Quenched free energy of a disordered three-state Potts ladder

Each site of an infinite two-leg ladder has one of three colours. A step adds a rung, with weight u if its colours agree or v if not, times x for each leg along which the colour repeats. Steps are independently of type A with (u, v) = (1, 4) or B with (u, v) = (4, 1), equally likely, and x = 4 throughout. Bound γ = lim ⟨ln Z⟩/N = −βf per step.

Bounds are rounded outwards (lower ones down, upper ones up), as are the least and greatest ratios below. Gaps come from the printed numbers.

The state is the last rung, alike or unlike. From the old state (row) to the new (column), the transfer matrices are A = [18 72; 9 108] and B = [72 18; 36 27].

By Jensen, averaging Z itself bounds γ from above: (1/2)A + (1/2)B = [90 90; 45 135]/2 has the characteristic polynomial 2λ² − 225λ + 4050 and top eigenvalue 90, so γ ≤ 4.4999. Multiplying each type's matrix by some c > 0 only adds ⟨ln c⟩ to γ, but can improve this annealed bound (Morita). Annealing shifts the types' frequencies to 0.600 and 0.400, and c = (5, 7) counters that. It gives [594 486; 297 729]/2, with eigenvalue (1323 + 27√817)/4 ≈ 523.6867, and subtracting (1/2) ln 5 + (1/2) ln 7 leaves γ ≤ 4.4833. Such weights on runs of 2, 3 and 4 steps give 4.47940, 4.4792695 and 4.4792654. From below, ln Z is convex in the entries' logarithms, so each entry may be replaced by its geometric mean: [36 36; 18 54] has eigenvalue 72.0000, and γ ≥ 4.2766.

End the product of matrices with the column e = (1, 1), which doesn't change γ. A step M after the k steps W multiplies Z by a weighted mean of the ratios of WMe's components to We's, whatever came earlier. So the mean logarithms of the least and greatest ratio bound γ.
k = 0: Ae = (90, 117): 90 to 117; Be = (90, 63): 63 to 90. So (1/2) ln 90 + (1/2) ln 63 ≤ γ ≤ (1/2) ln 117 + (1/2) ln 90, or 4.321 ≤ γ ≤ 4.631.
k = 1: AAe = (10044, 13446): 558/5 to 1494/13; ABe = (6156, 7614): 846/13 to 342/5; BAe = (8586, 6399): 477/5 to 711/7; BBe = (7614, 4941): 549/7 to 423/5. So (1/4) ln(558/5) + (1/4) ln(846/13) + (1/4) ln(477/5) + (1/4) ln(549/7) ≤ γ ≤ (1/4) ln(1494/13) + (1/4) ln(342/5) + (1/4) ln(711/7) + (1/4) ln(423/5), or 4.452 ≤ γ ≤ 4.508.
k = 2: AAAe = (1148904, 1542564): 3546/31 to 9522/83; AABe = (659016, 877716): 5418/83 to 2034/31; ABAe = (615276, 768366): 1899/19 to 4743/47; ABBe = (492804, 602154): 3717/47 to 1521/19; BAAe = (965196, 724626): 5958/53 to 8946/79; BABe = (580284, 427194): 5274/79 to 3582/53; BBAe = (733374, 481869): 4527/47 to 5949/61; BBBe = (637146, 407511): 5031/61 to 3933/47. So 4.4746 ≤ γ ≤ 4.4842.
k = 3: AAAAe = (131744880, 176937048): 114.670 to 114.704; AAABe = (75057840, 100724472): 65.296 to 65.330; AABAe = (66397320, 88521012): 100.752 to 100.854; AABBe = (52225560, 69467868): 79.146 to 79.248; ABAAe = (69546600, 86946372): 113.033 to 113.158; ABABe = (41203080, 51359508): 66.842 to 66.967; ABBAe = (47895300, 58642218): 97.189 to 97.388; ABBBe = (40809420, 49745502): 82.612 to 82.811; BAAAe = (110487240, 83009772): 114.471 to 114.556; BAABe = (63248040, 47422908): 65.444 to 65.529; BABAe = (58130460, 42895818): 100.175 to 100.413; BABBe = (46320660, 33999102): 79.587 to 79.825; BBAAe = (82537380, 54311958): 112.544 to 112.712; BBABe = (49469940, 32424462): 67.288 to 67.456; BBBAe = (61476570, 39411927): 96.487 to 96.714; BBBBe = (53209710, 33940053): 83.286 to 83.513. The unrounded ratios give 4.4784 ≤ γ ≤ 4.4802.

Gaps are relative to the plain annealed bound's excess over the last row's midpoint, 0.0206.
k | sequences | γ ≥ | γ ≤ | gap | time
3 | 16 | 4.4784 | 4.4802 | 8.7% | <0.01 s
4 | 32 | 4.47912 | 4.47942 | 1.5% | <0.01 s
5 | 64 | 4.479240 | 4.479292 | 0.25% | <0.01 s
6 | 128 | 4.4792608 | 4.4792700 | 0.045% | <0.01 s
7 | 256 | 4.4792644 | 4.4792661 | 0.0083% | <0.01 s
8 | 512 | 4.47926511 | 4.47926540 | 0.0014% | <0.01 s

The periodic chain AB = [3888 2268; 4536 3078] grows at 4.4061 per step, below γ. Long pure stretches, with eigenvalues 63 + 9√33 and (99 + 9√57)/2, give 4.5834, above γ.